Raising a lower bound a few operators at a time: 8 electrons in 6 orbitals of thionitrous acid

Thionitrous acid (HNOS, SMILES SN=O). Bond lengths in Å: S–N 1.68; S–H 1.34. We keep 8 electrons in 6 localized RHF/6-31G* orbitals, and freeze the other 24. Filled in the mean field: 1 = σ(S–N), 2 = σ(S–H), 3 = sp(N), 4 = p(S). Empty: 5 = σ*(S–N), 6 = σ*(S–H).

Let a_p and b_p remove an up and a down electron from orbital p, and E_pq = a_p†a_q + b_p†b_q. Then H = Σ h_pq E_pq + ½ Σ (pq|rs) (E_pq E_rs − δ_qr E_ps) is defined by these rounded integrals, with h_pq = h_qp and (pq|rs) = (qp|rs) = (rs|pq). Any others are set to zero. That can drop small repulsion integrals, apart from their mean field, which we add to h. With that and the rounding, this H is only a model of the active space. Energies are in millihartree.
h11 = −4079, h22 = −3400, h33 = −3577, h44 = −2982, h55 = −3032, h66 = −2549, h12 = −183, h13 = −300, h15 = 199, h16 = −39, h23 = −62, h25 = −120, h26 = −227, h35 = 132, h36 = 24, h56 = −71
(11|11) = 714, (11|22) = 356, (11|33) = 506, (11|44) = 402, (11|55) = 567, (11|66) = 346, (22|22) = 641, (22|33) = 271, (22|44) = 391, (22|55) = 353, (22|66) = 551, (33|33) = 802, (33|44) = 281, (33|55) = 461, (33|66) = 257, (44|44) = 451, (44|55) = 387, (44|66) = 374, (55|55) = 510, (55|66) = 343, (66|66) = 529
(12|12) = 11, (13|13) = 27, (14|14) = 25, (15|15) = 143, (16|16) = 12, (23|23) = 2, (24|24) = 26, (25|25) = 16, (26|26) = 134, (34|34) = 4, (35|35) = 33, (36|36) = 2, (45|45) = 21, (46|46) = 19, (56|56) = 17
(11|12) = 22, (11|13) = 36, (11|15) = −95, (11|16) = −2, (11|23) = 9, (11|25) = 27, (11|26) = 62, (11|35) = −38, (11|36) = −5, (11|56) = 29, (22|12) = 9, (22|13) = 17, (22|15) = 54, (22|16) = 25, (22|23) = −13, (22|25) = 18, (22|26) = −37, (22|35) = −22, (22|36) = 8, (22|56) = 13, (33|12) = 18, (33|13) = 23, (33|15) = −155, (33|16) = −5, (33|23) = 9, (33|25) = 19, (33|26) = 14, (33|35) = 23, (33|36) = −21, (33|56) = 28, (44|12) = 10, (44|13) = 8, (44|15) = 51, (44|16) = 6, (44|25) = 10, (44|26) = 70, (44|35) = −27, (44|56) = 3, (55|12) = 11, (55|13) = 18, (55|15) = −64, (55|16) = −6, (55|23) = 4, (55|25) = 13, (55|26) = 61, (55|35) = −24, (55|36) = −5, (55|56) = 15, (66|12) = 3, (66|13) = 10, (66|15) = 51, (66|16) = 18, (66|23) = −11, (66|25) = 9, (66|26) = −53, (66|35) = −22, (66|36) = 10, (66|56) = 4
(12|13) = 6, (12|15) = 2, (12|16) = 9, (12|23) = 2, (12|25) = 12, (12|26) = 9, (12|35) = −2, (12|56) = 10, (13|15) = −17, (13|16) = 4, (13|23) = 2, (13|25) = 4, (13|26) = −2, (13|35) = −24, (13|36) = −2, (13|56) = 6, (14|24) = 8, (14|34) = 2, (14|45) = 17, (14|46) = 6, (15|16) = 12, (15|23) = −3, (15|25) = −3, (15|26) = 22, (15|35) = −7, (15|36) = 8, (15|56) = −14, (16|25) = 9, (16|26) = −5, (16|56) = 10, (23|26) = 5, (24|45) = 7, (24|46) = 19, (25|26) = 3, (25|56) = 14, (26|35) = −8, (26|36) = −7, (26|56) = −2, (34|45) = −2, (36|56) = −2, (45|46) = 5

E₀ is the lowest energy of this finite-basis H for N↑ = 4 up and N↓ = 4 down electrons. Write u_p = a_p†a_p and d_p = b_p†b_p for the occupations. ⟨H⟩ is linear in the moments, the expectation values of normal-ordered products, which make up the reduced density matrices (RDMs). As H is real, we can take the state to be real, so that a product and its adjoint have the same moment. We also average every state over exchanging up and down, so that ⟨d1⟩ = ⟨u1⟩ and so on. Minimizing ⟨H⟩ over all values of the moments that meet a chosen set of necessary conditions is a semidefinite program, and gives a lower bound (the variational 2-RDM method, or bootstrap).

The N-representability conditions that we impose are:
- Sum rules: ⟨(N↑ − 4)X⟩ = ⟨(N↓ − 4)X⟩ = 0, where X is 1, a_p†a_q or b_p†b_q.
- Box bounds: a product of occupations has a moment between 0 and 1, and any other moment is within ±0.5.
- ⟨A†A⟩ ≥ 0 for each single operator A that is a product of one or two creators or annihilators.
- The square O†O has ⟨O†O⟩ ≥ 0 for every real combination O of the operators in a chosen basis, so that their moment matrix ⟨A†B⟩ is positive semidefinite. It has a block for each way of changing N↑ and N↓, up to exchanging them: a†a (with b†b and 1), a†b, aa, ba, a†a†, a†b†, a and a†. Complete blocks give the P (pair), Q (hole pair) and G (particle–hole) conditions.

This H is small enough to diagonalize, so we do that first. To make a trial state, we take the main kets of the exact lowest state, and optimize and round their amplitudes. This trial state, which we don't normalize, gives an upper bound. In its kets, pq creates the singlet pair a_p†b_q† + a_q†b_p†, and pp creates a_p†b_p†.
ψ = 500|11 22 33 44⟩ − 47|11 33 44 66⟩ − 46|22 33 44 55⟩ − 13|11 22 44 55⟩ − 10|11 22 33 55⟩ − 10|13 22 44 55⟩ − 7|11 22 33 66⟩ − 4|11 23 44 66⟩ − 4|11 33 44 55⟩ − 4|12 33 44 55⟩ + 4|12 33 44 56⟩ − 4|12 33 44 66⟩ + 4|33 44 55 66⟩ − 3|11 22 35 44⟩ + 3|11 26 35 44⟩ + 2|15 22 33 44⟩ − 2|15 22 36 44⟩ − 2|15 26 33 44⟩ − 2|22 33 44 56⟩ − 2|22 33 44 66⟩
Its energy is U ≈ −16859.080, and its correlation energy, counted from its first ket, is 29. The orbitals hold 1.98, 1.98, 2.00, 2.00, 0.02 and 0.02 electrons. By the gap we mean U minus the lower bound, and by a gain or loss a rise or fall of the lower bound. We also solve with complete blocks beforehand, and use that bound and E₀ to judge our progress and decide when to stop.

We start from 127 operators, and add 6 by a quick search that, after each solve, takes the candidate with the highest estimated gain per operator. That gives this basis:
Complete blocks: a, a†
Block a†a: all but a1†a4, a2†a3, a2†a4, a3†a1, a3†a2, a4†a2, a4†a6, a5†a3, a5†a4, a6†a3, a6†a4, b1†b3, b1†b4, b2†b4, b3†b1, b3†b2, b3†b5, b3†b6, b4†b1, b4†b2, b4†b5, b4†b6, b5†b3, b5†b4, b6†b3 and b6†b4
Block a†b: all but a1†b3, a1†b4, a2†b3, a2†b4, a3†b1, a3†b2, a3†b5, a3†b6, a4†b1, a4†b2, a4†b5, a4†b6, a5†b3, a5†b4, a6†b3 and a6†b4
Block aa: a2a1, a5a1, a6a1, a5a2, a6a2, a4a3, a6a5
Block ba: all but b3a1, b4a1, b3a2, b4a2, b1a3, b2a3, b5a3, b6a3, b1a4, b2a4, b5a4, b6a4, b3a5, b4a5, b3a6 and b4a6
Block a†a†: a1†a2†, a1†a5†, a1†a6†, a2†a5†, a2†a6†, a3†a4†, a5†a6†
Block a†b†: all but a1†b3†, a1†b4†, a2†b3†, a2†b4†, a3†b1†, a3†b2†, a3†b5†, a3†b6†, a4†b1†, a4†b2†, a4†b5†, a4†b6†, a5†b3†, a5†b4†, a6†b3† and a6†b4†
The bound is then −16867.61.

At each step we look for single operators or small groups that would rule out the current minimizer, and shortlist them, mainly by cheap estimates that use ψ. We try each candidate by solving again, and keep the one that raises the bound most per operator. Those that we show or work through are picked afterwards: the winner, and a sample that favours large gains and violations. Choices are made before rounding, and ties or very near ties are broken arbitrarily. Gains, losses and computed bounds follow from the rounded gaps, so a very small gain or loss shows as zero. Moments, matrix entries, weights and other diagnostics are each rounded from unrounded values, so they can disagree in the last digits, or show as zero when small. Numbers are computed in floating point unless they are called proved. Proved bounds are rounded outwards, and the windows between them come from the printed numbers, as do percentages. By the minimizer we mean the optimal moments, taken near their analytic centre if they aren't unique.

The dual solution is a certificate: it writes ⟨H⟩ as the bound plus nonnegative terms, such as weighted squares. A term's slack is its value in ψ, so the slacks add up to the gap and show where the bound, or ψ, falls short. In a tight certificate, an operator's square can therefore have a large weight only if the operator nearly annihilates ψ. A certificate's split into squares isn't unique, so squares that we quote in different places can come from different splits. If a square averages to −v at the minimizer, forcing it up to zero should raise the bound by about kv²/2, where k is its stiffness. A new operator often gains more than that, since it allows other squares too. One extra solve gives the stiffness of every square: 1/k = gᵀ(∇²Φ)⁻¹g, where g is the gradient of that average with respect to the independent moments, and Φ = −μ Σ log det is the interior-point solver's barrier, summed over the blocks and scalar inequalities, at the central path's point with μ = gap/200.

Step 1. The gap is 8.53. We try 28 candidates, and show 10.
(a) The minimizer has ⟨a1†b1†b6a3⟩ = −0.034 (0.000 in ψ; coefficient 16 in ⟨H⟩, counting every term with this moment), ⟨u1⟩ = 0.989, ⟨u6⟩ = 0.012, ⟨u1d3⟩ = 0.985 and ⟨u1d6⟩ = 0.011. For O = a1†b6 − a3†b1,
⟨O†O⟩ = [⟨u6⟩ − ⟨u1d6⟩] + [⟨u1⟩ − ⟨u1d3⟩] + 2⟨a1†b1†b6a3⟩ = 0.001 + 0.004 − 0.068 = −0.063, against 0.0011 in ψ.
Adding a3†b1 would give the enlarged matrix the lowest eigenvalue −0.057, whose eigenvector's square has stiffness 460, which suggests a gain of 0.75. It gains 1.90.
(b) The minimizer has ⟨a1†b2†b3a5⟩ = 0.025 (0.000 in ψ; coefficient −12 in ⟨H⟩), ⟨u2⟩ = 0.989, ⟨u3⟩ = 0.996, ⟨u5⟩ = 0.016, ⟨u1d2⟩ = 0.979 and ⟨u3d5⟩ = 0.012. For O = a2†b1† − a3†b5†,
⟨O†O⟩ = [1 − ⟨u1⟩ − ⟨u2⟩ + ⟨u1d2⟩] + [1 − ⟨u3⟩ − ⟨u5⟩ + ⟨u3d5⟩] − 2⟨a1†b2†b3a5⟩ = 0.001 + 0.000 − 0.050 = −0.049, against 0.0005 in ψ.
Adding a3†b5† would give eigenvalue −0.042 and stiffness 660, so we expect 0.58. It gains 1.35.
(c) The minimizer has ⟨a2†b2†b6a3⟩ = −0.022 (0.000 in ψ; coefficient 20 in ⟨H⟩), ⟨u2d3⟩ = 0.986 and ⟨u2d6⟩ = 0.001. For O = a3†b2 − 0.8 a2†b6,
⟨O†O⟩ = [⟨u2⟩ − ⟨u2d3⟩] + 0.64[⟨u6⟩ − ⟨u2d6⟩] + 1.6⟨a2†b2†b6a3⟩ = 0.003 + 0.007 − 0.035 = −0.025, against 0.0069 in ψ.
Adding a3†b2 would give eigenvalue −0.032 and stiffness 630, so we expect 0.32. It gains 0.84.
Gains from other candidates: a3†a1 → 2.82; a3†a2 → 1.67; a5†a3 → 0.97; b3†b1 → 2.93; b3†b2 → 1.62; a3†a5† → 1.16; a3†b6† → 1.27.
We keep b3†b1, which moves an electron from σ(S–N) to sp(N). Since b3†b1 puts an electron into the nearly full sp(N), it nearly annihilates ψ, and its square averages to only 0.0012 there. The new certificate has b3†b1 in the square of b3†b1 + 0.7 d1 + 0.31 b6†b5 − 0.72 + …, with weight 313.

Step 2. The gap is 5.60. We try 25 candidates, and show 7.
The off-diagonal moments that lower the minimizer's energy most, relative to ψ, are ⟨a1†a3⟩ = 0.0047 (0.0024 in ψ; coefficient −1200 in ⟨H⟩), ⟨a3†b3†b5a5⟩ = −0.047 (−0.025 in ψ; coefficient 66 in ⟨H⟩), ⟨d1a3†a5⟩ = 0.001 (−0.006 in ψ; coefficient −152 in ⟨H⟩) and ⟨a2†b2†b6a6⟩ = −0.097 (−0.093 in ψ; coefficient 268 in ⟨H⟩).
The minimizer has ⟨a1†b2†b3a5⟩ = 0.032 (0.000 in ψ; coefficient −12 in ⟨H⟩), ⟨u1⟩ = 0.990, ⟨u5⟩ = 0.015, ⟨u1d3⟩ = 0.987 and ⟨u2d5⟩ = 0.012. For O = a2†b5 + a3†b1,
⟨O†O⟩ = [⟨u5⟩ − ⟨u2d5⟩] + [⟨u1⟩ − ⟨u1d3⟩] − 2⟨a1†b2†b3a5⟩ = 0.003 + 0.003 − 0.064 = −0.058, against 0.0011 in ψ.
Adding a3†b1 would give eigenvalue −0.034 and stiffness 400, so we expect 0.23. It gains 0.31.
Other candidates:
add | lowest eigenvector of the enlarged matrix | eigenvalue −v | eigenvector's square in ψ | k | kv²/2 | gain
a2†a3 | 0.5 a3†a6 − 0.5 a2†a3 − 0.3 b1†b5 + 0.2 a1†a5 + … | −0.0017 | 0.0040 | 83000 | 0.12 | 0.22
a3†a2 | 0.7 a3†a2 − 0.5 b1†b5 + 0.3 b2†b6 + 0.3 b1†b6 + … | −0.041 | 0.0006 | 420 | 0.35 | 0.85
a5†a3 | 0.7 b1†b5 + 0.5 b2†b6 + 0.4 a2†a6 − 0.06 a5†a3 + … | −0.0030 | 0.0017 | 150000 | 0.68 | 1.46
b3†b2 | 0.7 b3†b2 − 0.5 a1†a5 + 0.3 a2†a6 + 0.3 a1†a6 + … | −0.041 | 0.0006 | 420 | 0.35 | 0.82
b5†b3 | 0.6 a3†a5 − 0.5 a1†a5 − 0.4 a2†a6 + 0.07 b5†b3 + … | −0.0051 | 0.0030 | 67000 | 0.87 | 1.63
a3†a6† | 0.9 a3†a6† + 0.3 a1†a6† − 0.2 a2†a6† − 0.2 a2†a5† + … | −0.0017 | 0.00086 | 100000 | 0.14 | 0.36
We keep b5†b3, which moves an electron from sp(N) to σ*(S–N).

Step 3. The gap is 3.97. We try 29 candidates, and show 12.
Terms with most slack, taking at most one from each block: the square of d1 + 0.8 u3 + 0.78 b3†b1 − 2.87 + … with weight 123 has 1.0; the square of a4†b4† + 0.37 a2†b2† + 0.28 a1†b1† + 0.24 a3†b3† + … with weight 363 has 0.31.
(a) The minimizer has ⟨d4a1†a3⟩ = 0.0041 (0.0024 in ψ; coefficient 32 in ⟨H⟩) and ⟨a1†b3†b1a3⟩ = −0.0008 (0.0004 in ψ; coefficient 54 in ⟨H⟩). For A = b3†b1, B = a3†a1, C = u4 and D = d1,
⟨A†A⟩ = ⟨u1⟩ − ⟨u1u3⟩ = 0.00265
⟨A†B⟩ = ⟨a1†b3†b1a3⟩ = −0.00076, ⟨B†B⟩ = ⟨u1⟩ − ⟨u1u3⟩ = 0.00265
⟨A†C⟩ = ⟨d4a1†a3⟩ = 0.00412, ⟨B†C⟩ = ⟨u4a1†a3⟩ = 0.00412, ⟨C†C⟩ = ⟨u4⟩ = 0.9980
⟨A†D⟩ = 0, ⟨B†D⟩ = ⟨d1a1†a3⟩ = 0.00073, ⟨C†D⟩ = ⟨u1d4⟩ = 0.98793, ⟨D†D⟩ = ⟨u1⟩ = 0.9899
So O = A + 0.9B − 0.6C + 0.6D has ⟨O†O⟩ = −0.00084, against 0.0017 in ψ.
Adding a3†a1 would give eigenvalue −0.0015 and stiffness 59000, so we expect 0.07. It gains 0.14.
(b) The minimizer has ⟨a1†b2†b3a5⟩ = 0.032 (0.000 in ψ; coefficient −12 in ⟨H⟩), ⟨u2⟩ = 0.990, ⟨u5⟩ = 0.014, ⟨u1u5⟩ = 0.004 and ⟨u2u3⟩ = 0.989. For O = a3†a2 − 0.9 b1†b5,
⟨O†O⟩ = [⟨u2⟩ − ⟨u2u3⟩] + 0.81[⟨u5⟩ − ⟨u1u5⟩] − 1.8⟨a1†b2†b3a5⟩ = 0.001 + 0.008 − 0.058 = −0.049, against 0.0084 in ψ.
Adding a3†a2 would give eigenvalue −0.044 and stiffness 320, so we expect 0.31. It gains 0.71.
(c) The minimizer has ⟨u1⟩ = 0.990, ⟨u1d3⟩ = 0.988 and ⟨u2d5⟩ = 0.011. For O = a2†b5 + a3†b1,
⟨O†O⟩ = [⟨u5⟩ − ⟨u2d5⟩] + [⟨u1⟩ − ⟨u1d3⟩] − 2⟨a1†b2†b3a5⟩ = 0.003 + 0.002 − 0.064 = −0.059, against 0.0011 in ψ.
Adding a3†b1 would give eigenvalue −0.038 and stiffness 300, so we expect 0.22. It gains 0.28.
Gains from other candidates: a6†a3 → 0.68; b3†b2 → 0.69; b3†b6 → 0.24; b6†b3 → 0.62; b3a2 and b2a3 → 0.05; a3†a5† → 0.42; a3†b6† → 0.59; a5†b3† → 0.34; a6†b3† → 0.59.
We keep a3†a2, which moves an electron from σ(S–H) to sp(N). Since a3†a2 puts an electron into the nearly full sp(N), it nearly annihilates ψ, and its square averages to only 0.0012 there. The new certificate has a3†a2 in the square of a3†a2 + 0.41 a1†a2 + 0.29 u1 − 0.28 u6 + …, with weight 168.

Step 4. The gap is 3.26. We try 29 candidates, and show 7.
Slack in each block or other part of the certificate, leaving out any that rounds to zero: a†a 2.48, a†b 0.23, ba 0.08, a†a† 0.03, a†b† 0.44.
The minimizer has ⟨a1†b3†b6a5⟩ = −0.026 (−0.004 in ψ; coefficient 32 in ⟨H⟩) and ⟨a1†a3⟩ = 0.0034 (0.0024 in ψ; coefficient −1200 in ⟨H⟩). For A = a3†b1†, B = a2†b1†, C = a1†b1† and D = a6†b5†,
⟨A†A⟩ = 1 − ⟨u1⟩ − ⟨u3⟩ + ⟨u1d3⟩ = 0.0007
⟨A†B⟩ = −⟨a2†a3⟩ + ⟨d1a2†a3⟩ = −0.0005, ⟨B†B⟩ = 1 − ⟨u1⟩ − ⟨u2⟩ + ⟨u1d2⟩ = 0.0013
⟨A†C⟩ = −⟨a1†a3⟩ + ⟨d1a1†a3⟩ = −0.0028, ⟨B†C⟩ = −⟨a1†a2⟩ + ⟨d1a1†a2⟩ = −0.0010, ⟨C†C⟩ = 1 − 2⟨u1⟩ + ⟨u1d1⟩ = 0.009
⟨A†D⟩ = ⟨a1†b3†b6a5⟩ = −0.026, ⟨B†D⟩ = ⟨a1†b2†b6a5⟩ = −0.016, ⟨C†D⟩ = ⟨a1†b1†b6a5⟩ = −0.006, ⟨D†D⟩ = 1 − ⟨u5⟩ − ⟨u6⟩ + ⟨u5d6⟩ = 0.98
So O = A + 0.5B + 0.3C + 0.04D has ⟨O†O⟩ = −0.0019, against 0.00088 in ψ.
Adding a3†b1† would give eigenvalue −0.0020 and stiffness 43000, so we expect 0.09. It gains 0.37.
Other candidates:
add | eigenvector | −v | in ψ | k | kv²/2 | gain
b6†b3 | 0.7 a1†a5 + 0.5 b1†b5 − 0.5 a2†a6 + 0.04 b6†b3 + … | −0.0015 | 0.0011 | 280000 | 0.32 | 0.55
a6†a3 | 0.6 b1†b5 + 0.5 a1†a5 − 0.5 b2†b6 + 0.04 a6†a3 + … | −0.0014 | 0.0011 | 290000 | 0.28 | 0.55
a1†b3 | 0.6 a1†b1 − 0.6 a3†b3 − 0.4 a1†b3 − 0.1 a6†b6 + … | −0.0015 | 0.00041 | 120000 | 0.14 | 0.13
a3†a5† | 0.8 a3†a5† + 0.4 a1†a5† + 0.3 a1†a6† + 0.2 a2†a5† + … | −0.0011 | 0.00035 | 400000 | 0.24 | 0.45
a1†b3† | 0.8 a1†b3† + 0.4 a1†b2† + 0.4 a1†b1† + 0.2 a4†b4† + … | −0.0020 | 0.00063 | 43000 | 0.09 | 0.37
a3†b6† | 0.7 a3†b6† + 0.5 a1†b5† + 0.3 a5†b1† + 0.3 a1†b6† + … | −0.0016 | 0.00032 | 120 | <0.01 | 0.20
We keep b6†b3, which moves an electron from sp(N) to σ*(S–H).

Step 5. The gap is 2.708. We try 30 candidates, and show 8.
Terms with most slack: the square of d2 + 0.87 d6 + 0.63 a1†a5 + 0.76 + … with weight 120 has 0.7; the square of a4†b4† + 0.36 a2†b2† + 0.25 a1†b1† + 0.21 a3†b3† + … with weight 409 has 0.23.
The minimizer has ⟨u5⟩ = 0.0133 (0.0108 in ψ) and ⟨u6⟩ = 0.0106 (0.0095 in ψ). For A = a3†a6†, B = a1†a5† and C = a1†a6†,
⟨A†A⟩ = 1 − ⟨u3⟩ − ⟨u6⟩ + ⟨u3u6⟩ = 0.00121
⟨A†B⟩ = ⟨a1†a5†a6a3⟩ = −0.00017, ⟨B†B⟩ = 1 − ⟨u1⟩ − ⟨u5⟩ + ⟨u1u5⟩ = 0.00006
⟨A†C⟩ = −⟨a1†a3⟩ + ⟨u6a1†a3⟩ = −0.00331, ⟨B†C⟩ = −⟨a5†a6⟩ + ⟨u1a5†a6⟩ = −0.00023, ⟨C†C⟩ = 1 − ⟨u1⟩ − ⟨u6⟩ + ⟨u1u6⟩ = 0.0088
So O = A + 0.9B + 0.4C has ⟨O†O⟩ = −0.00045, against 0.00065 in ψ.
Adding a3†a6† would give eigenvalue −0.00026 and stiffness 240000, so we expect 0.008. It gains 0.013.
Other candidates:
add | eigenvector | −v | in ψ | k | kv²/2 | gain
a3†a1 | 0.6 b3†b1 + 0.6 a3†a1 − 0.2 u4 − 0.2 d4 + … | −0.0014 | 0.00056 | 79000 | 0.077 | 0.123
b3†b2 | 0.7 b3†b2 + 0.5 a3†a2 + 0.3 u3 + 0.2 a3†a6 + … | −0.00044 | 0.00063 | 60000 | 0.006 | 0.022
a1†b3 | 0.6 a1†b1 − 0.6 a3†b3 − 0.4 a1†b3 + 0.2 a2†b2 + … | −0.0015 | 0.00037 | 120000 | 0.14 | 0.119
a3†b5 | 0.6 a3†b5 + 0.4 a1†b5 + 0.4 a2†b2 + 0.3 a2†b6 + … | −0.0015 | 0.00045 | 23000 | 0.026 | 0.128
b3a1, b3a2, b1a3 | 0.7 b5a5 + 0.6 b6a6 + 0.3 b6a2 + 0.2 b2a6 + … | −0.00060 | 0.00064 | 110000 | 0.020 | 0.034
a3†a5† | 0.8 a3†a5† + 0.6 a1†a5† + 0.2 a2†a5† + 0.1 a1†a6† + … | −0.00063 | 0.000082 | 630000 | 0.13 | 0.245
a3†b1† | 0.7 a3†b1† + 0.5 a1†b1† + 0.3 a2†b1† + 0.2 a2†b6† + … | −0.0012 | 0.00023 | 49000 | 0.035 | 0.197
We keep a3†a5†, which puts a pair into sp(N) and σ*(S–N).

Step 6. The gap is 2.463. We try 30 candidates, and show 7.
add | eigenvector | −v | in ψ | k | kv²/2 | gain
a3†a1 | 0.6 b3†b1 + 0.6 a3†a1 − 0.2 u4 − 0.2 d4 + … | −0.0014 | 0.00068 | 73000 | 0.072 | 0.107
a5†a3 | 0.7 b1†b5 + 0.3 a1†a5 + 0.3 b2†b6 − 0.022 a5†a3 + … | −0.00029 | 0.00029 | 920000 | 0.039 | 0.095
a3†b5 | 0.7 a3†b5 + 0.4 a1†b5 + 0.3 a2†b6 + 0.3 a2†b2 + … | −0.0019 | 0.00043 | 21000 | 0.038 | 0.117
b3a1 | 0.7 b5a5 + 0.6 b6a6 + 0.2 b6a2 − 0.022 b3a1 + … | −0.00042 | 0.00084 | 320000 | 0.028 | 0.034
b3a2 | 0.9 b6a6 + 0.2 b5a5 + 0.2 b5a6 − 0.014 b3a2 + … | −0.00017 | 0.00040 | 160000 | 0.002 | 0.001
a1†b3†, a3†b1† | 0.6 a1†b3† + 0.6 a3†b1† + 0.3 a1†b2† + 0.3 a2†b1† + … | −0.0026 | 0.00042 | 16000 | 0.054 | 0.148
a3†b2† | 0.7 a3†b2† + 0.5 a1†b5† + 0.3 a2†b1† − 0.3 a2†b2† + … | −0.0014 | 0.00024 | 2.5 | <0.001 | 0.086
We keep a3†b5, which moves an electron from σ*(S–N) to sp(N) and flips its spin. The new certificate has a3†b5 in the square of a1†b5 + 0.9 a3†b5 − 0.38 a3†b3 + 0.26 a1†b1 + …, with weight 87, and its cross terms with a3†b5 supply 60 of the coefficient 92 of ⟨d3a3†a5⟩ in ⟨H⟩.

Step 7. The gap is 2.346. We try 30 candidates, and show 8.
(a) The minimizer has ⟨a1†b3†b1a3⟩ = −0.0006 (0.0004 in ψ; coefficient 54 in ⟨H⟩). For A = a1†b1, B = a3†b3 and C = a1†b3,
⟨A†A⟩ = ⟨u1⟩ − ⟨u1d1⟩ = 0.0010
⟨A†B⟩ = −⟨a1†b3†b1a3⟩ = 0.0006, ⟨B†B⟩ = ⟨u3⟩ − ⟨u3d3⟩ = 0.0011
⟨A†C⟩ = ⟨a1†a3⟩ − ⟨d1a1†a3⟩ = 0.0025, ⟨B†C⟩ = −⟨d3a1†a3⟩ = −0.0026, ⟨C†C⟩ = ⟨u3⟩ − ⟨u1d3⟩ = 0.0095
So O = A − B − 0.5C has ⟨O†O⟩ = −0.0018, against 0.00072 in ψ.
Adding a1†b3 would give eigenvalue −0.0012 and stiffness 120000, so we expect 0.086. It gains 0.085.
(b) The minimizer has ⟨a5†a6⟩ = −0.0016 (0.0000 in ψ; coefficient −284 in ⟨H⟩) and ⟨u5⟩ = 0.0127 (0.0108 in ψ). For A = a4†a5† and B = a4†a6†,
⟨A†A⟩ = 1 − ⟨u4⟩ − ⟨u5⟩ + ⟨u4u5⟩ = 0.0004
⟨A†B⟩ = −⟨a5†a6⟩ + ⟨u4a5†a6⟩ = 0.0015, ⟨B†B⟩ = 1 − ⟨u4⟩ − ⟨u6⟩ + ⟨u4u6⟩ = 0.0008
So O = A − 0.9B has ⟨O†O⟩ = −0.0017, against 0.00051 in ψ.
Adding a4†a5† and a4†a6† would give eigenvalue −0.00089 and stiffness 110000, so we expect 0.044. They gain 0.067, though neither helps alone.
(c) The minimizer has ⟨u5⟩ = 0.0127 (0.0108 in ψ) and ⟨a3†b5†b4a4⟩ = 0.0008 (−0.0001 in ψ; coefficient −8 in ⟨H⟩). For A = a3†b5†, B = a5†b3† and C = a4†b4†,
⟨A†A⟩ = 1 − ⟨u3⟩ − ⟨u5⟩ + ⟨u3d5⟩ = 0.0004
⟨A†B⟩ = ⟨a3†b5†b3a5⟩ = −0.0005, ⟨B†B⟩ = 1 − ⟨u3⟩ − ⟨u5⟩ + ⟨u3d5⟩ = 0.0004
⟨A†C⟩ = ⟨a3†b5†b4a4⟩ = 0.0008, ⟨B†C⟩ = ⟨a3†b5†b4a4⟩ = 0.0008, ⟨C†C⟩ = 1 − 2⟨u4⟩ + ⟨u4d4⟩ = 0.0013
So O = A + B − 0.8C has ⟨O†O⟩ = −0.0019, against 0.0013 in ψ.
Adding a3†b5† and a5†b3† would give eigenvalue −0.0016 and stiffness 6600, so we expect 0.008. They gain 0.076, and separately they gain 0.057 and 0.057.
Gains from other candidates: a3†a1 → 0.064; a5†a3 → 0.077; b3†b2 → 0.028; b3a1 and b1a3 → 0.057; b2a3 → 0.002.
We keep a1†b3, which moves an electron from sp(N) to σ(S–N) and flips its spin.

Step 8. The gap is 2.261. We try 29 candidates, and show 9.
Slack by part: a†a 1.56, a†b 0.20, ba 0.10, a†a† 0.13, a†b† 0.27.
add | eigenvector | −v | in ψ | k | kv²/2 | gain
a4†a6 | 0.7 a4†a6 + 0.6 a4†a5 − 0.3 b3†b4 − 0.2 a4†a1 + … | −0.00093 | 0.00033 | 0.71 | <0.001 | 0.048
a5†a3 | 0.7 b1†b5 + 0.5 a1†a5 + 0.4 b2†b6 − 0.02 a5†a3 + … | −0.00019 | 0.00016 | 1700000 | 0.031 | 0.077
a3†b1 | 0.6 a3†b1 + 0.5 a6†b6 − 0.3 a2†b6 − 0.3 a4†b4 + … | −0.00038 | 0.00030 | 84000 | 0.006 | 0.017
b3a1 | 0.8 b5a5 + 0.4 b6a6 + 0.2 b2a6 − 0.02 b3a1 + … | −0.00036 | 0.00078 | 360000 | 0.023 | 0.026
b3a1, b1a3 | 0.9 b5a5 + 0.4 b6a6 + 0.2 b6a2 + 0.2 b2a6 + … | −0.00078 | 0.00054 | 170000 | 0.052 | 0.057
a4†a5†, a4†a6† | 0.8 a4†a5† − 0.6 a4†a6† − 0.1 a3†a4† | −0.00093 | 0.00027 | 110000 | 0.048 | 0.074
a3†b1† | 0.7 a3†b1† − 0.4 a2†b2† + 0.4 a6†b2† + 0.2 a1†b2† + … | −0.00076 | 0.00021 | 16000 | 0.005 | 0.014
a3†b5† | 0.7 a3†b5† − 0.6 a4†b4† − 0.3 a2†b6† + 0.2 a1†b5† + … | −0.00090 | 0.00013 | 16000 | 0.006 | 0.064
a5†b3† | 0.7 a5†b3† − 0.6 a4†b4† − 0.3 a6†b2† + 0.2 a5†b1† + … | −0.00090 | 0.00013 | 16000 | 0.006 | 0.064
We keep a5†a3, which moves an electron from sp(N) to σ*(S–N).

Step 9. The gap is 2.184. We try 30 candidates, and show 7.
add | eigenvector | −v | in ψ | k | kv²/2 | gain
a6†a3 | 0.5 b2†b6 − 0.4 b1†b5 − 0.4 a1†a5 − 0.016 a6†a3 + … | −0.00018 | 0.00033 | 890000 | 0.014 | 0.057
a5†b3 | 0.7 a1†b5 − 0.6 a3†b5 + 0.2 a2†b6 + 0.03 a5†b3 + … | −0.00071 | 0.00030 | 130000 | 0.033 | 0.086
b3a1 | 0.8 b5a5 + 0.5 b6a6 + 0.2 b5a6 − 0.022 b3a1 + … | −0.00042 | 0.00077 | 380000 | 0.034 | 0.037
b1a3 | 0.8 b5a5 + 0.5 b6a6 + 0.2 b6a5 − 0.022 b1a3 + … | −0.00042 | 0.00077 | 380000 | 0.034 | 0.037
a2†b3† | 0.6 a2†b3† − 0.4 a2†b2† + 0.4 a1†b1† − 0.3 a4†b4† + … | −0.00071 | 0.00012 | 0.57 | <0.001 | 0.040
a3†b1† | 0.7 a3†b1† − 0.5 a2†b2† + 0.3 a6†b2† + 0.2 a1†b2† + … | −0.0010 | 0.00029 | 14000 | 0.007 | 0.021
a5†b3† | 0.7 a5†b3† − 0.6 a4†b4† − 0.3 a6†b2† + 0.2 a5†b1† + … | −0.00086 | 0.00011 | 15000 | 0.006 | 0.051
We keep a5†b3, which moves an electron from sp(N) to σ*(S–N) and flips its spin.

Step 10. The gap is 2.098. We try 30 candidates, and show 9.
(a) The minimizer has ⟨u6⟩ = 0.0105 (0.0095 in ψ) and ⟨a1†b3†b6a2⟩ = −0.0005 (0.0000 in ψ; coefficient 0 in ⟨H⟩). For A = a3†b1†, B = a6†b2† and C = a4†b4†,
⟨A†A⟩ = 1 − ⟨u1⟩ − ⟨u3⟩ + ⟨u1d3⟩ = 0.0006
⟨A†B⟩ = ⟨a1†b3†b6a2⟩ = −0.00046, ⟨B†B⟩ = 1 − ⟨u2⟩ − ⟨u6⟩ + ⟨u2d6⟩ = 0.0002
⟨A†C⟩ = ⟨a1†b3†b4a4⟩ = −0.00092, ⟨B†C⟩ = ⟨a2†b6†b4a4⟩ = −0.00005, ⟨C†C⟩ = 1 − 2⟨u4⟩ + ⟨u4d4⟩ = 0.0012
So O = A + 0.9B + 0.6C has ⟨O†O⟩ = −0.00079, against 0.00043 in ψ.
Adding a3†b1† would give eigenvalue −0.0013 and stiffness 14000, so we expect 0.012. It gains 0.024.
(b) The minimizer has ⟨d3a5†a6⟩ = −0.0023 (0.0000 in ψ; coefficient 112 in ⟨H⟩) and ⟨u3d5⟩ = 0.0109 (0.0097 in ψ). For A = a3†b5, B = a3†b6, C = a5†b3 and D = a5†b1,
⟨A†A⟩ = ⟨u5⟩ − ⟨u3d5⟩ = 0.00143
⟨A†B⟩ = ⟨a5†a6⟩ − ⟨d3a5†a6⟩ = 0.00069, ⟨B†B⟩ = ⟨u6⟩ − ⟨u3d6⟩ = 0.00060
⟨A†C⟩ = −⟨a3†b3†b5a5⟩ = 0.0278, ⟨B†C⟩ = −⟨a3†b3†b6a5⟩ = −0.0010, ⟨C†C⟩ = ⟨u3⟩ − ⟨u3d5⟩ = 0.99
⟨A†D⟩ = −⟨a1†b3†b5a5⟩ = −0.022, ⟨B†D⟩ = −⟨a1†b3†b5a6⟩ = 0.000, ⟨C†D⟩ = ⟨a1†a3⟩ − ⟨d5a1†a3⟩ = 0.00, ⟨D†D⟩ = ⟨u1⟩ − ⟨u1d5⟩ = 0.99
So O = A − 0.7B − 0.03C + 0.02D has ⟨O†O⟩ = −0.00055, against 0.000091 in ψ.
Adding a3†b6 would give eigenvalue −0.00090 and stiffness 130, so we expect less than 0.001. It gains 0.063.
Gains from other candidates: a3†a1 → 0.016; a4†a6 and b5†b4 → 0.115; a3†b1 → 0.014; b1a3 → 0.036; a3†a6† → 0.013; a4†a5† and a4†a6† → 0.076; a1†b3† → 0.024.
We keep a3†b6, which moves an electron from σ*(S–H) to sp(N) and flips its spin. The new certificate has a3†b6 in the square of a3†b5 − 0.82 a3†b6 − 0.66 a3†b3 + 0.55 a2†b6 + …, with weight 50, and its cross terms with a3†b6 supply 82 of the coefficient 112 of ⟨d3a5†a6⟩ in ⟨H⟩.

Step 11. The gap is 2.035. We try 42 candidates, and show 6.
add | eigenvector | −v | in ψ | k | kv²/2 | gain
a6†a3 | 0.5 b2†b6 − 0.5 a1†a5 − 0.4 a3†a6 − 0.017 a6†a3 + … | −0.00021 | 0.00027 | 720000 | 0.016 | 0.050
a6†b3 | 0.8 a2†b6 + 0.5 a1†b6 + 0.3 a3†b3 + 0.017 a6†b3 + … | −0.00019 | 0.00021 | 330000 | 0.006 | 0.020
b3a1 | 0.7 b5a5 + 0.6 b6a6 + 0.3 b5a6 − 0.021 b3a1 + … | −0.00038 | 0.00068 | 390000 | 0.028 | 0.040
b3a1, b1a3, b2a3 | 0.7 b5a5 + 0.7 b6a6 + 0.2 b6a5 + 0.2 b5a6 + … | −0.00092 | 0.00059 | 68000 | 0.029 | 0.075
a4†a5†, a4†a6† | 0.8 a4†a5† − 0.6 a4†a6† − 0.05 a3†a4† | −0.00087 | 0.00027 | 120000 | 0.045 | 0.072
a1†b3† | 0.7 a1†b3† − 0.6 a2†b2† + 0.3 a2†b1† + 0.2 a1†b2† + … | −0.0014 | 0.00033 | 16000 | 0.016 | 0.030
We keep a6†a3, which moves an electron from sp(N) to σ*(S–H).

Step 12. The gap is 1.985. We try 41 candidates.
As a check, we then solve for each operator not yet in block a†a, with these gains: a1†a4 → 0.000; a2†a3 → 0.017; a2†a4 → 0.000; a3†a1 → 0.016; a4†a2 → 0.000; a4†a6 → 0.032; a5†a4 → 0.000; a6†a4 → 0.000; b1†b3 → 0.014; b1†b4 → 0.000; b2†b4 → 0.000; b3†b2 → 0.026; b3†b5 → 0.010; b3†b6 → 0.002; b4†b1 → 0.000; b4†b2 → 0.000; b4†b5 → 0.000; b4†b6 → 0.000; b5†b4 → 0.003; b6†b4 → 0.000.
And for each not yet in block a†b†: a1†b3† → 0.029; a1†b4† → 0.005; a2†b3† → 0.052; a2†b4† → 0.000; a3†b1† → 0.029; a3†b2† → 0.052; a3†b5† → 0.022; a3†b6† → 0.005; a4†b1† → 0.005; a4†b2† → 0.000; a4†b5† → 0.000; a4†b6† → 0.000; a5†b3† → 0.022; a5†b4† → 0.000; a6†b3† → 0.005; a6†b4† → 0.000.
The best of these is also the best of our candidates. We keep a2†b3†, which puts a pair into σ(S–H) and sp(N).

Step 13. The gap is 1.933. We try 39 candidates, and show 9.
Terms with most slack: the square of d2 − 0.85 u2 − 0.8 u3 + 0.89 + … with weight 208 has 0.63; the square of a4†b4† + 0.61 a2†b2† + 0.25 a1†b1† + 0.15 a3†b3† + … with weight 362 has 0.14.
(a) The minimizer has ⟨a1†b3†b4a4⟩ = −0.0009 (−0.0004 in ψ; coefficient 8 in ⟨H⟩) and ⟨a1†b3†b6a2⟩ = −0.0004 (0.0000 in ψ; coefficient 0 in ⟨H⟩). For A = a1†b3†, B = a2†b6† and C = a4†b4†,
⟨A†A⟩ = 1 − ⟨u1⟩ − ⟨u3⟩ + ⟨u1d3⟩ = 0.00059
⟨A†B⟩ = ⟨a1†b3†b6a2⟩ = −0.00038, ⟨B†B⟩ = 1 − ⟨u2⟩ − ⟨u6⟩ + ⟨u2d6⟩ = 0.0002
⟨A†C⟩ = ⟨a1†b3†b4a4⟩ = −0.00091, ⟨B†C⟩ = ⟨a2†b6†b4a4⟩ = −0.00005, ⟨C†C⟩ = 1 − 2⟨u4⟩ + ⟨u4d4⟩ = 0.0011
So O = A + 0.8B + 0.7C has ⟨O†O⟩ = −0.00068, against 0.00037 in ψ.
Adding a1†b3† would give eigenvalue −0.00083 and stiffness 24000, so we expect 0.008. It gains 0.025.
(b) The minimizer has ⟨a5†a6⟩ = −0.0016 (0.0000 in ψ; coefficient −284 in ⟨H⟩) and ⟨u4u5⟩ = 0.0114 (0.0104 in ψ). For A = a4†a5, B = a4†a6, C = b5†b4 and D = b6†b4,
⟨A†A⟩ = ⟨u5⟩ − ⟨u4u5⟩ = 0.0008
⟨A†B⟩ = ⟨a5†a6⟩ − ⟨u4a5†a6⟩ = −0.0013, ⟨B†B⟩ = ⟨u6⟩ − ⟨u4u6⟩ = 0.0005
⟨A†C⟩ = ⟨a4†b4†b5a5⟩ = −0.026, ⟨B†C⟩ = ⟨a4†b4†b6a5⟩ = −0.005, ⟨C†C⟩ = ⟨u4⟩ − ⟨u4u5⟩ = 0.99
⟨A†D⟩ = ⟨a4†b4†b6a5⟩ = −0.005, ⟨B†D⟩ = ⟨a4†b4†b6a6⟩ = −0.020, ⟨C†D⟩ = −⟨u4a5†a6⟩ = 0.00, ⟨D†D⟩ = ⟨u4⟩ − ⟨u4u6⟩ = 0.99
So O = A + B + 0.03C + 0.02D has ⟨O†O⟩ = −0.0029, against 0.00015 in ψ.
Adding a4†a6, b5†b4 and b6†b4 would give eigenvalue −0.0015 and stiffness 1.2, so we expect less than 0.001. They gain 0.131, and separately they gain 0.026, 0.004 and 0.000.
Gains from other candidates: a4†a6 and b5†b4 → 0.083; a3†b1 → 0.015; a6†b3 → 0.018; b3a1 → 0.035; a1†a3† and a2†a3† → 0.043; a4†a5† and a4†a6† → 0.055; a5†b3† → 0.038.
We keep a4†a6, b5†b4 and b6†b4.

Step 14. The gap is 1.802. We try 33 candidates, and show 10.
(a) The minimizer has ⟨u5⟩ = 0.0122 (0.0108 in ψ) and ⟨a2†b6†b5a3⟩ = 0.0005 (0.0000 in ψ; coefficient 0 in ⟨H⟩). For A = a5†b3† and B = a6†b2†,
⟨A†A⟩ = 1 − ⟨u3⟩ − ⟨u5⟩ + ⟨u3d5⟩ = 0.00021
⟨A†B⟩ = ⟨a2†b6†b5a3⟩ = 0.00053, ⟨B†B⟩ = 1 − ⟨u2⟩ − ⟨u6⟩ + ⟨u2d6⟩ = 0.00018
So O = A − B has ⟨O†O⟩ = −0.00067, against 0.00044 in ψ.
Adding a5†b3† would give eigenvalue −0.00070 and stiffness 40000, so we expect 0.010. It gains 0.053.
(b) The minimizer has ⟨a1†b3†b6a6⟩ = 0.011 (0.000 in ψ; coefficient 0 in ⟨H⟩) and ⟨a2†b2†b5a5⟩ = −0.017 (−0.008 in ψ; coefficient 32 in ⟨H⟩). For A = a1†b3†, B = a2†b2†, C = a6†b6† and D = a5†b5†,
⟨A†A⟩ = 1 − ⟨u1⟩ − ⟨u3⟩ + ⟨u1d3⟩ = 0.00051
⟨A†B⟩ = ⟨a1†b3†b2a2⟩ = −0.00093, ⟨B†B⟩ = 1 − 2⟨u2⟩ + ⟨u2d2⟩ = 0.00940
⟨A†C⟩ = ⟨a1†b3†b6a6⟩ = 0.0110, ⟨B†C⟩ = ⟨a2†b2†b6a6⟩ = −0.0948, ⟨C†C⟩ = 1 − 2⟨u6⟩ + ⟨u6d6⟩ = 0.989
⟨A†D⟩ = ⟨a1†b3†b5a5⟩ = 0.0216, ⟨B†D⟩ = ⟨a2†b2†b5a5⟩ = −0.017, ⟨C†D⟩ = ⟨a5†b5†b6a6⟩ = 0.003, ⟨D†D⟩ = 1 − 2⟨u5⟩ + ⟨u5d5⟩ = 0.99
So O = A − 0.9B − 0.1C − 0.04D has ⟨O†O⟩ = −0.00092, against 0.00046 in ψ.
Adding a1†b3† would give eigenvalue −0.00091 and stiffness 25000, so we expect 0.010. It gains 0.036.
(c) The minimizer has ⟨u5⟩ = 0.0122 (0.0108 in ψ) and ⟨a2†b6†b5a3⟩ = 0.0005 (0.0000 in ψ; coefficient 0 in ⟨H⟩). For A = a2†b6† and B = a3†b5†,
⟨A†A⟩ = 1 − ⟨u2⟩ − ⟨u6⟩ + ⟨u2d6⟩ = 0.00018
⟨A†B⟩ = ⟨a2†b6†b5a3⟩ = 0.00053, ⟨B†B⟩ = 1 − ⟨u3⟩ − ⟨u5⟩ + ⟨u3d5⟩ = 0.00021
So O = A − B has ⟨O†O⟩ = −0.00067, against 0.00044 in ψ.
Adding a3†b5† would give eigenvalue −0.00069 and stiffness 38000, so we expect 0.009. It gains 0.050.
Gains from other candidates: a2†a4 and b4†b2 → 0.016; b3†b2 → 0.021; a6†b3 → 0.017; b1a3 → 0.031; a1†a3† → 0.022; a4†a5† and a4†a6† → 0.028; a3†b1† → 0.032.
We keep a5†b3†, which puts a pair into sp(N) and σ*(S–N).

Step 15. The gap is 1.749. We try 29 candidates, and show 10.
add | eigenvector | −v | in ψ | k | kv²/2 | gain
b1†b4, b4†b2 | 0.8 a4†a1 + 0.4 b4†b2 + 0.3 b4†b3 + 0.2 a4†a6 + … | −0.00022 | 0.00034 | 10 | <0.001 | 0.008
b3†b2 | 0.6 b3†b2 − 0.5 b3†b1 − 0.3 a3†a5 − 0.2 u1 + … | −0.00042 | 0.00037 | 140000 | 0.012 | 0.022
b3†b5 | 0.7 b3†b5 + 0.5 a3†a5 − 0.3 a3†a2 − 0.3 a3†a6 + … | −0.00033 | 0.00012 | 80000 | 0.004 | 0.010
a3†b2 | 0.6 a3†b2 − 0.5 a2†b2 − 0.5 a1†b1 + 0.2 a1†b2 + … | −0.00029 | 0.00034 | 2.1 | <0.001 | 0.013
b1a3 | 0.7 b5a5 + 0.6 b6a6 + 0.2 b6a2 − 0.02 b1a3 + … | −0.00034 | 0.00061 | 360000 | 0.021 | 0.025
b2a3 | 0.9 b6a6 + 0.3 b5a5 + 0.09 b2a2 − 0.011 b2a3 + … | −0.00012 | 0.00037 | 1600000 | 0.012 | 0.018
a4†a5†, a4†a6† | 0.7 a4†a6† − 0.7 a4†a5† + 0.2 a3†a4† | −0.00049 | 0.00029 | 160000 | 0.019 | 0.035
a1†b3† | 0.7 a1†b3† − 0.5 a2†b2† + 0.2 a2†b1† + 0.2 a1†b2† + … | −0.0014 | 0.00017 | 21000 | 0.021 | 0.075
a3†b1† | 0.7 a3†b1† − 0.5 a2†b2† + 0.2 a1†b2† + 0.2 a2†b1† + … | −0.0013 | 0.00018 | 20000 | 0.017 | 0.035
a6†b3† | 0.6 a6†b3† − 0.6 a3†b3† + 0.4 a5†b1† − 0.2 a6†b2† + … | −0.00022 | 0.00024 | 200000 | 0.005 | 0.017
We keep a1†b3†, which puts a pair into σ(S–N) and sp(N). The new certificate has a1†b3† in the square of a1†b3† − 0.96 a5†b3† − 0.57 a1†b5† + 0.22 a3†b3† + …, with weight 199, and its cross terms with a1†b3† supply −382 of the coefficient −620 of ⟨d3a1†a5⟩ in ⟨H⟩.

With 17 operators added, the bound is −16860.754 and the gap is 1.674. We stop here, because little is left to gain in this way.

To judge what completing one block would gain, we can add up kv²/2 over the negative eigenvectors that it would have at the last minimizer:
block | lowest eigenvalue | Σ kv²/2 | gain
a†a | −0.00056 | 0.024 | 0.098
a†b | −0.00053 | 0.020 | 0.083
aa | 0.0003 | 0 | 0.000
ba | −0.00069 | 0.090 | 0.072
a†a† | −0.00066 | 0.060 | 0.128
a†b† | −0.00056 | 0.021 | 0.101
Completing every block, which gives all of P, Q and G, would leave a gap of 1.316. Adding the T1 and T2 conditions as well, ⟨O†O + OO†⟩ ≥ 0 for every cubic O, would leave 0.189.

To see which of the first 14 choices still matter, we take each out of the final basis in turn:
operators | gain when added | loss if removed now
b3†b1 | 2.93 | 0.820
b5†b3 | 1.63 | 0.195
a3†a2 | 0.71 | 0.217
b6†b3 | 0.55 | 0.022
a3†a5† | 0.245 | 0.063
a3†b5 | 0.117 | 0.055
a1†b3 | 0.085 | 0.082
a5†a3 | 0.077 | 0.091
a5†b3 | 0.086 | 0.060
a3†b6 | 0.063 | 0.021
a6†a3 | 0.050 | 0.028
a2†b3† | 0.052 | 0.051
a4†a6, b5†b4, b6†b4 | 0.131 | 0.169
a5†b3† | 0.053 | 0.092

Call an orbital full if it holds over 1.5 electrons in ψ, empty if under 0.5, and otherwise half-full. This is what the bound loses when a whole class of operators is taken out of the basis, leaving aside the constant and any linear operators:
takes electrons from | puts them into | operators | loss
full | full | 30 | 1092
empty | full | 18 | 154.1
full | empty | 19 | 47.3
empty | empty | 12 | 92.3
full, full | – | 10 | 0.385
empty, full | – | 12 | 0.053
empty, empty | – | 5 | 0.385
– | full, full | 12 | 65.7
– | empty, full | 14 | 5.20
– | empty, empty | 5 | 3.03

The sum-of-squares certificate for the conditions that we chose, rounded to rational numbers and verified in exact arithmetic, proves E₀ ≥ −16860.755. These are some of its main squares:
weight | operator | slack
531 | a1†a5 − 0.5 u3 + 0.47 b1†b5 + 1.04 + … | 0.11
484 | a1†b5 + 0.52 a3†b5 + 0.12 a2†b5 − 0.08 a5†b1 + … | 0.04
461 | a2†a6 − 0.44 d6 + 0.43 b2†b6 + 0.42 + … | 0.10
396 | a2†b2† − 0.16 a2†b3† + 0.15 a5†b1† − 0.12 a1†b5† + … | 0.06
221 | d2 − 0.61 u1 + 0.58 d6 − 0.54 u5 + … | 0.16
194 | b2†b6 + 0.24 b1†b5 − 0.16 d5 + 0.48 + … | 0.04
To see why u3 and the constant go together, note that u3|11 22 33 44⟩ = |11 22 33 44⟩. So this ket of ψ is annihilated by u3 − 1. Its square averages to 0.001 in ψ, against 1.0 for u3 alone.
Note that a1†b5|22 33 44 55⟩ = −a5†b1|11 22 33 44⟩. These kets have amplitudes −46 and 500 in ψ, so they cancel in a1†b5 − 0.092 a5†b1. Its square averages to 0.00054 in ψ, against 0.0089 for a1†b5 alone.
Note that d2|11 22 33 44⟩ = u1|11 22 33 44⟩. So this ket of ψ is annihilated by d2 − u1. Its square averages to 0.018 in ψ, against 1.0 for d2 alone.

With the trial state, we have proved −16860.755 ≤ E₀ ≤ −16859.080, a window of 1.675, or 5.8% of ψ's correlation energy. Our earlier diagonalization gave E₀ ≈ −16859.268, so the lower bound is off by 1.487 and the upper by 0.188.